Three gravitating masses, 1, 2 and 2

In the 3D continuum (ħ = 1), three particles with masses 1, 2 and 2 have
H = p₁²/2 + p₂²/4 + p₃²/4 − 2/r₁₂ − 2/r₁₃ − 4/r₂₃.
E is the bottom of the spectrum at zero total momentum, with no exchange symmetry imposed.

Final and intermediate bounds are rounded outwards (lower ones down, upper ones up), with their coefficients rounded in the safe direction and the minima after the result to the nearest. Gaps come from the printed bounds.

1. Pairs. If the momentum k is conjugate to a separation r, then ak² − g/r is a hydrogen atom, so at least −g²/(4a). A sum of such terms is at least the sum of their minima. If each particle splits its kinetic energy equally among its pairs, they get a = 3/8, 3/8, 1/4, and E ≥ −(2·4/(3/8) + 16/(1/4))/4 = −64/3 ≥ −21.34.

2. Pairs at zero total momentum. Each of these momenta is conjugate to its pair's separation, and is squared using p₁ + p₂ + p₃ = 0:
k₁₂ = 0.8p₁ − p₂/5, k₁₂² = 0.8p₁² + p₂²/5 − 0.16p₃²
k₁₃ = 0.8p₁ − p₃/5, k₁₃² = 0.8p₁² − 0.16p₂² + p₃²/5
k₂₃ = p₂/2 − p₃/2, k₂₃² = −p₁²/4 + p₂²/2 + p₃²/2
The kinetic energy is at least 0.385k₁₂² + 0.385k₁₃² + 0.469k₂₃², term by term:
p₁²: 0.8·0.385 + 0.8·0.385 − (1/4)·0.469 ≤ 1/2
p₂²: 0.2·0.385 − 0.16·0.385 + (1/2)·0.469 ≤ 1/4
p₃²: −0.16·0.385 + 0.2·0.385 + (1/2)·0.469 ≤ 1/4
So E ≥ −(2·4/0.385 + 16/0.469)/4 ≥ −13.73.

3. Local energy. The positive ψ = exp(−4r₁₂/3 − 4r₁₃/3 − 4r₂₃) cancels every 1/r, and by Barta's inequality E is at least the least value of
Hψ/ψ = −4/3 − 4/3 − 8 − (16/9)·cos θ₁ − (8/3)·cos θ₂ − (8/3)·cos θ₃,
where θᵢ is the triangle's angle at i. With unit vectors eᵢ along the opposite sides, taken round the triangle, Σ wᵢ cos θᵢ = w₁w₂w₃(Σ 1/wᵢ² − |Σ eᵢ/wᵢ|²)/2. Dropping the square leaves ((8/3)·(8/3)/(16/9) + (8/3)·(16/9)/(8/3) + (8/3)·(16/9)/(8/3))/2 = 34/9. So E ≥ −14.45.

4. A trial state. Any state's mean energy bounds E from above. Put r₁₂ = x + y, r₁₃ = x + z, r₂₃ = y + z, with volume r₁₂r₁₃r₂₃ dx dy dz. For the weight exp(−αx − βy − γz), let Π = αβγ. In units of 1/Π³, the overlap (the integral of 1) is 2(α + β + γ)(αβ + αγ + βγ) − 4Π, and the integral of 1/r₁₂ is 2α²β² + (α + β + γ)Π. By parts, ψ = e^(−F) has ⟨p²⟩ = ⟨∇²F⟩/2. Take ψ = exp(−3r₁₂/2 − 3r₁₃/2 − 4r₂₃).
ψ² has (α, β, γ) = (6, 11, 11), Π = 726 and overlap 2·28·253 − 4·726 = 11264. 1/r₁₂ gives 2·66² + 20328 = 29040, 1/r₁₃ gives 2·66² + 20328 = 29040 and 1/r₂₃ gives 2·121² + 20328 = 49610.
Then p₁² gives (3/2)·29040 + (3/2)·29040 = 87120, p₂² gives (3/2)·29040 + 4·49610 = 242000 and p₃² gives (3/2)·29040 + 4·49610 = 242000. The kinetic energy is (1/2)·87120 + (1/4)·242000 + (1/4)·242000 = 164560 and the net attraction is 2·29040 + 2·29040 + 4·49610 = 314600.
Multiplying the exponents by λ gives ⟨H⟩ ≤ 14.610λ² − 27.929λ. At λ ≈ 0.9558, E ≤ −27.929²/(4·14.610) ≤ −13.34.

Result: −13.73 ≤ E ≤ −13.34. Relative to the trial state's total binding, 13.34, the gaps are 60.0% (equal shares), 2.9% (tuned shares) and 8.3% (local energy). A large basis gives −13.36 (uncertified), 0.37 above the lower bound and 0.02 below the upper.

Since ⟨k²⟩ ≥ ⟨1/r⟩², step 2 also shows that the true ground state has Σ a(⟨1/r⟩ − g/(2a))² ≤ 13.73 − 13.34 = 0.39. Hence
⟨1/r₁₂⟩ lies within √(0.39/0.385) of 2/(2·0.385), so between 1.59 and 3.61; the trial state has 2.46.
⟨1/r₁₃⟩ lies within √(0.39/0.385) of 2/(2·0.385), so between 1.59 and 3.61; the trial state has 2.46.
⟨1/r₂₃⟩ lies within √(0.39/0.469) of 4/(2·0.469), so between 3.35 and 5.18; the trial state has 4.21.

Second case. Three particles with masses 1, 2 and 2 have
H = p₁²/2 + p₂²/4 + p₃²/4 − 1/r₁₂ − 1/r₁₃ − 1/r₂₃.

1. Pairs. If each particle splits its kinetic energy equally among its pairs, they get a = 3/8, 3/8, 1/4, and E ≥ −(2/(3/8) + 1/(1/4))/4 = −7/3 ≥ −2.334.

2. Pairs at zero total momentum.
k₁₂ = 2p₁/3 − p₂/3, k₁₂² = 2p₁²/3 + p₂²/3 − 2p₃²/9
k₁₃ = 2p₁/3 − p₃/3, k₁₃² = 2p₁²/3 − 2p₂²/9 + p₃²/3
k₂₃ = p₂/2 − p₃/2, k₂₃² = −p₁²/4 + p₂²/2 + p₃²/2
The kinetic energy is at least 0.45k₁₂² + 0.45k₁₃² + 0.4k₂₃², term by term:
p₁²: (2/3)·0.45 + (2/3)·0.45 − (1/4)·0.4 = 1/2
p₂²: (1/3)·0.45 − (2/9)·0.45 + (1/2)·0.4 = 1/4
p₃²: −(2/9)·0.45 + (1/3)·0.45 + (1/2)·0.4 = 1/4
So E ≥ −(2/0.45 + 1/0.4)/4 = −125/72 ≥ −1.737.

3. Local energy. The positive ψ = exp(−2r₁₂/3 − 2r₁₃/3 − r₂₃) cancels every 1/r, and by Barta's inequality E is at least the least value of
Hψ/ψ = −1/3 − 1/3 − 1/2 − (4/9)·cos θ₁ − (1/3)·cos θ₂ − (1/3)·cos θ₃,
where θᵢ is the triangle's angle at i. Dropping the square leaves ((4/9)·(1/3)/(1/3) + (4/9)·(1/3)/(1/3) + (1/3)·(1/3)/(4/9))/2 = 41/72. So E ≥ −1.737.

4. A trial state. Take ψ = exp(−r₁₂ − r₁₃ − 3r₂₃/2).
ψ² has (α, β, γ) = (4, 5, 5), Π = 100 and overlap 2·14·65 − 4·100 = 1420. 1/r₁₂ gives 2·20² + 1400 = 2200, 1/r₁₃ gives 2·20² + 1400 = 2200 and 1/r₂₃ gives 2·25² + 1400 = 2650.
Then p₁² gives 2200 + 2200 = 4400, p₂² gives 2200 + (3/2)·2650 = 6175 and p₃² gives 2200 + (3/2)·2650 = 6175. The kinetic energy is (1/2)·4400 + (1/4)·6175 + (1/4)·6175 = 10575/2 and the net attraction is 2200 + 2200 + 2650 = 7050.
Multiplying the exponents by λ gives ⟨H⟩ ≤ 3.7236λ² − 4.9647λ. At λ ≈ 0.6667, E ≤ −4.9647²/(4·3.7236) ≤ −1.654.

Result: −1.737 ≤ E ≤ −1.654. Relative to the trial state's total binding, 1.654, the gaps are 41.1% (equal shares), 5.0% (tuned shares) and 5.0% (local energy). A large basis gives −1.656 (uncertified).

Since ⟨k²⟩ ≥ ⟨1/r⟩², step 2 also shows that the true ground state has Σ a(⟨1/r⟩ − g/(2a))² ≤ 1.737 − 1.654 = 0.083. Hence
⟨1/r₁₂⟩ lies within √(0.083/0.45) of 1/(2·0.45), so between 0.68 and 1.55; the trial state has 1.03.
⟨1/r₁₃⟩ lies within √(0.083/0.45) of 1/(2·0.45), so between 0.68 and 1.55; the trial state has 1.03.
⟨1/r₂₃⟩ lies within √(0.083/0.4) of 1/(2·0.4), so between 0.79 and 1.71; the trial state has 1.24.

Third case. Three particles with masses 1, 2 and 2 have
H = p₁²/2 + p₂²/4 + p₃²/4 − 1/r₁₂ − 2/r₁₃ − 3/r₂₃.

1. Pairs. If each particle splits its kinetic energy equally among its pairs, they get a = 3/8, 3/8, 1/4, and E ≥ −(1/(3/8) + 4/(3/8) + 9/(1/4))/4 = −37/3 ≥ −12.334.

2. Pairs at zero total momentum.
k₁₂ = 0.8p₁ − p₂/5, k₁₂² = 0.8p₁² + p₂²/5 − 0.16p₃²
k₁₃ = 0.8p₁ − p₃/5, k₁₃² = 0.8p₁² − 0.16p₂² + p₃²/5
k₂₃ = 0.6p₂ − 0.4p₃, k₂₃² = −0.24p₁² + 0.6p₂² + 0.4p₃²
The kinetic energy is at least 0.252k₁₂² + 0.513k₁₃² + 0.469k₂₃², term by term:
p₁²: 0.8·0.252 + 0.8·0.513 − 0.24·0.469 ≤ 1/2
p₂²: 0.2·0.252 − 0.16·0.513 + 0.6·0.469 ≤ 1/4
p₃²: −0.16·0.252 + 0.2·0.513 + 0.4·0.469 ≤ 1/4
So E ≥ −(1/0.252 + 4/0.513 + 9/0.469)/4 ≥ −7.739.

3. Local energy. The positive ψ = exp(−2r₁₂/3 − 4r₁₃/3 − 3r₂₃) cancels every 1/r, and by Barta's inequality E is at least the least value of
Hψ/ψ = −1/3 − 4/3 − 9/2 − (8/9)·cos θ₁ − cos θ₂ − 2·cos θ₃,
where θᵢ is the triangle's angle at i. Dropping the square leaves (2·1/(8/9) + 2·(8/9) + (8/9)/2)/2 = 161/72. So E ≥ −8.403.

4. A trial state. Take ψ = exp(−r₁₂ − 3r₁₃/2 − 7r₂₃/2).
ψ² has (α, β, γ) = (5, 9, 10), Π = 450 and overlap 2·24·185 − 4·450 = 7080. 1/r₁₂ gives 2·45² + 10800 = 14850, 1/r₁₃ gives 2·50² + 10800 = 15800 and 1/r₂₃ gives 2·90² + 10800 = 27000.
Then p₁² gives 14850 + (3/2)·15800 = 38550, p₂² gives 14850 + (7/2)·27000 = 109350 and p₃² gives (3/2)·15800 + (7/2)·27000 = 118200. The kinetic energy is (1/2)·38550 + (1/4)·109350 + (1/4)·118200 = 152325/2 and the net attraction is 14850 + 2·15800 + 3·27000 = 127450.
Multiplying the exponents by λ gives ⟨H⟩ ≤ 10.758λ² − 18.001λ. At λ ≈ 0.8366, E ≤ −18.001²/(4·10.758) ≤ −7.530.

Result: −7.739 ≤ E ≤ −7.530. Relative to the trial state's total binding, 7.530, the gaps are 63.8% (equal shares), 2.8% (tuned shares) and 11.6% (local energy). A large basis gives −7.540 (uncertified).

In the trial state at λ = 0.8366, ⟨p₁²⟩ ≈ 3.8109, ⟨p₂²⟩ ≈ 10.810 and ⟨p₃²⟩ ≈ 11.685. The pair terms of step 2 then average:
12: 0.252·3.3411 − 1.7547 ≈ −0.913, against the minimum −0.992
13: 0.513·3.6561 − 2·1.8670 ≈ −1.858, against the minimum −1.949
23: 0.469·10.245 − 3·3.1904 ≈ −4.766, against the minimum −4.797